Anticommuting sets for six Majorana fermions with five couplings

The γᵢ are Hermitian, with γᵢγⱼ + γⱼγᵢ = 2δᵢⱼ, and act on 8 states, of both fermion parities. A string is a Hermitian product such as iγ₁γ₂, and squares to 1. Enclose the lowest eigenvalue E₀ of
  (a) H = iγ₂γ₃ + 3γ₁γ₂γ₄γ₅ + γ₁γ₂γ₄γ₆ − γ₁γ₃γ₄γ₅ + 3γ₂γ₃γ₅γ₆
  (b) H = −4iγ₂γ₃ + 4γ₁γ₂γ₄γ₅ − 2γ₁γ₂γ₄γ₆ + 3γ₁γ₃γ₄γ₅ − 3γ₂γ₃γ₅γ₆
  (c) H = 4iγ₂γ₃ + γ₁γ₂γ₄γ₅ − 3γ₁γ₂γ₄γ₆ + 4γ₁γ₃γ₄γ₅ − 2γ₂γ₃γ₅γ₆

Bounds are rounded outwards (lower ones down, upper ones up). Percentages come from the rounded numbers as printed.

(a) Giving each term its own lowest eigenvalue, E₀ ≥ −9. These terms anticommute:
  iγ₂γ₃ with γ₁γ₂γ₄γ₅, γ₁γ₂γ₄γ₆, γ₁γ₃γ₄γ₅
  γ₁γ₂γ₄γ₅ with γ₁γ₂γ₄γ₆, γ₁γ₃γ₄γ₅
A sum Σ aP of mutually anticommuting strings squares to Σ a², so it is at least −√(Σ a²). Splitting the terms into such groups,
  iγ₂γ₃ + 3γ₁γ₂γ₄γ₅ − γ₁γ₃γ₄γ₅ ≥ −√(1 + 9 + 1) = −√11
  γ₁γ₂γ₄γ₆ + 3γ₂γ₃γ₅γ₆ ≥ −4 (term by term)
and E₀ ≥ −4 − √11 ≥ −7.3167.

Putting a = ⟨P⟩ gives Σ⟨P⟩² ≤ 1 on any such set. These inequalities can be added with weights, even where the sets overlap. The weighted sets
  2 × {iγ₂γ₃, γ₁γ₂γ₄γ₅, γ₁γ₃γ₄γ₅}
  2 × {iγ₂γ₃, γ₁γ₂γ₄γ₅, γ₁γ₂γ₄γ₆}
  3 × {γ₂γ₃γ₅γ₆}
add up to 4⟨iγ₂γ₃⟩² + 4⟨γ₁γ₂γ₄γ₅⟩² + 2⟨γ₁γ₂γ₄γ₆⟩² + 2⟨γ₁γ₃γ₄γ₅⟩² + 3⟨γ₂γ₃γ₅γ₆⟩² ≤ 7. By Cauchy–Schwarz, with each squared coupling divided by its coefficient in that sum,
  ⟨H⟩² ≤ 7·(1/4 + 9/4 + 1/2 + 1/2 + 9/3) = 91/2,
so E₀ ≥ −√182/2 ≥ −6.7454.

For an upper bound, start from the uniform mixture with γ₁γ₂γ₄γ₅ = γ₂γ₃γ₅γ₆ = −1. With c = cos θ and s = sin θ, U = exp(iθG/2) has U†PU = cP + i·sPG if P anticommutes with G. Apply U for
  G = γ₁γ₃γ₄γ₅, c₁ = 24/25, s₁ = −7/25
Only products of the fixed strings have nonzero means in the starting state, so ⟨iγ₂γ₃⟩ = s₁ = −7/25, ⟨γ₁γ₂γ₄γ₅⟩ = −c₁ = −24/25, ⟨γ₁γ₂γ₄γ₆⟩ = ⟨γ₁γ₃γ₄γ₅⟩ = 0, ⟨γ₂γ₃γ₅γ₆⟩ = −1. This gives ⟨H⟩ = −7/25 + 3·(−24/25) + 3·(−1) = −6.16.

Hence −6.7454 ≤ E₀ ≤ −6.16, a gap of 9.5% of the trial energy's depth below the spectrum's mean (at 0). Numerically (uncertified) E₀ ≈ −6.1623, so the lower bound has over 99% of the slack.

(b) Term by term, E₀ ≥ −16. Grouping the terms,
  −4iγ₂γ₃ + 4γ₁γ₂γ₄γ₅ + 3γ₁γ₃γ₄γ₅ ≥ −√(16 + 16 + 9) = −√41
  −2γ₁γ₂γ₄γ₆ − 3γ₂γ₃γ₅γ₆ ≥ −5 (term by term)
and E₀ ≥ −5 − √41 ≥ −11.4032.

The weighted sets
  3 × {iγ₂γ₃, γ₁γ₂γ₄γ₅, γ₁γ₃γ₄γ₅}
  2 × {iγ₂γ₃, γ₁γ₂γ₄γ₅, γ₁γ₂γ₄γ₆}
  2 × {γ₂γ₃γ₅γ₆}
add up to 5⟨iγ₂γ₃⟩² + 5⟨γ₁γ₂γ₄γ₅⟩² + 2⟨γ₁γ₂γ₄γ₆⟩² + 3⟨γ₁γ₃γ₄γ₅⟩² + 2⟨γ₂γ₃γ₅γ₆⟩² ≤ 7. By Cauchy–Schwarz,
  ⟨H⟩² ≤ 7·(16/5 + 16/5 + 4/2 + 9/3 + 9/2) = 1113/10,
so E₀ ≥ −10.5499.

For an upper bound, start from the uniform mixture with iγ₂γ₃ = 1, iγ₅γ₆ = −1. Apply U in turn for
  G = γ₁γ₃γ₄γ₆, c₁ = 3/5, s₁ = 4/5
  G = γ₁γ₃γ₄γ₅, c₂ = 21/29, s₂ = −20/29
Then ⟨iγ₂γ₃⟩ = c₁c₂ = 63/145, ⟨γ₁γ₂γ₄γ₅⟩ = c₁s₂ = −12/29, ⟨γ₁γ₂γ₄γ₆⟩ = s₁ = 4/5, ⟨γ₁γ₃γ₄γ₅⟩ = −s₁ = −4/5, ⟨γ₂γ₃γ₅γ₆⟩ = 1. This gives ⟨H⟩ = −4·(63/145) + 4·(−12/29) − 2·(4/5) + 3·(−4/5) − 3 = −1507/145 ≤ −10.3931.

Hence −10.5499 ≤ E₀ ≤ −10.3931, a gap of 1.5% of the trial energy's depth below the spectrum's mean (at 0). Numerically E₀ ≈ −10.5498, so the upper bound has over 99% of the slack.

(c) Term by term, E₀ ≥ −14. Grouping the terms,
  4iγ₂γ₃ + γ₁γ₂γ₄γ₅ + 4γ₁γ₃γ₄γ₅ ≥ −√(16 + 1 + 16) = −√33
  −3γ₁γ₂γ₄γ₆ − 2γ₂γ₃γ₅γ₆ ≥ −5 (term by term)
and E₀ ≥ −5 − √33 ≥ −10.7446.

The weighted sets
  7 × {iγ₂γ₃, γ₁γ₂γ₄γ₅, γ₁γ₃γ₄γ₅}
  5 × {iγ₂γ₃, γ₁γ₂γ₄γ₅, γ₁γ₂γ₄γ₆}
  3 × {γ₂γ₃γ₅γ₆}
add up to 12⟨iγ₂γ₃⟩² + 12⟨γ₁γ₂γ₄γ₅⟩² + 5⟨γ₁γ₂γ₄γ₆⟩² + 7⟨γ₁γ₃γ₄γ₅⟩² + 3⟨γ₂γ₃γ₅γ₆⟩² ≤ 15. By Cauchy–Schwarz,
  ⟨H⟩² ≤ 15·(16/12 + 1/12 + 9/5 + 16/7 + 4/3) = 2871/28,
so E₀ ≥ −10.1260.

For an upper bound, start from the uniform mixture with γ₁γ₃γ₄γ₅ = −1, γ₁γ₂γ₄γ₆ = 1. Apply U for
  G = γ₁γ₂γ₄γ₅, c₁ = 15/17, s₁ = 8/17
Then ⟨iγ₂γ₃⟩ = −s₁ = −8/17, ⟨γ₁γ₂γ₄γ₅⟩ = 0, ⟨γ₁γ₂γ₄γ₆⟩ = c₁ = 15/17, ⟨γ₁γ₃γ₄γ₅⟩ = −c₁ = −15/17, ⟨γ₂γ₃γ₅γ₆⟩ = 1. This gives ⟨H⟩ = 4·(−8/17) − 3·(15/17) + 4·(−15/17) − 2 = −171/17 ≤ −10.0588.

Hence −10.1260 ≤ E₀ ≤ −10.0588, a gap of 0.67% of the trial energy's depth below the spectrum's mean (at 0). Numerically E₀ ≈ −10.1240, so the upper bound has 97% of the slack.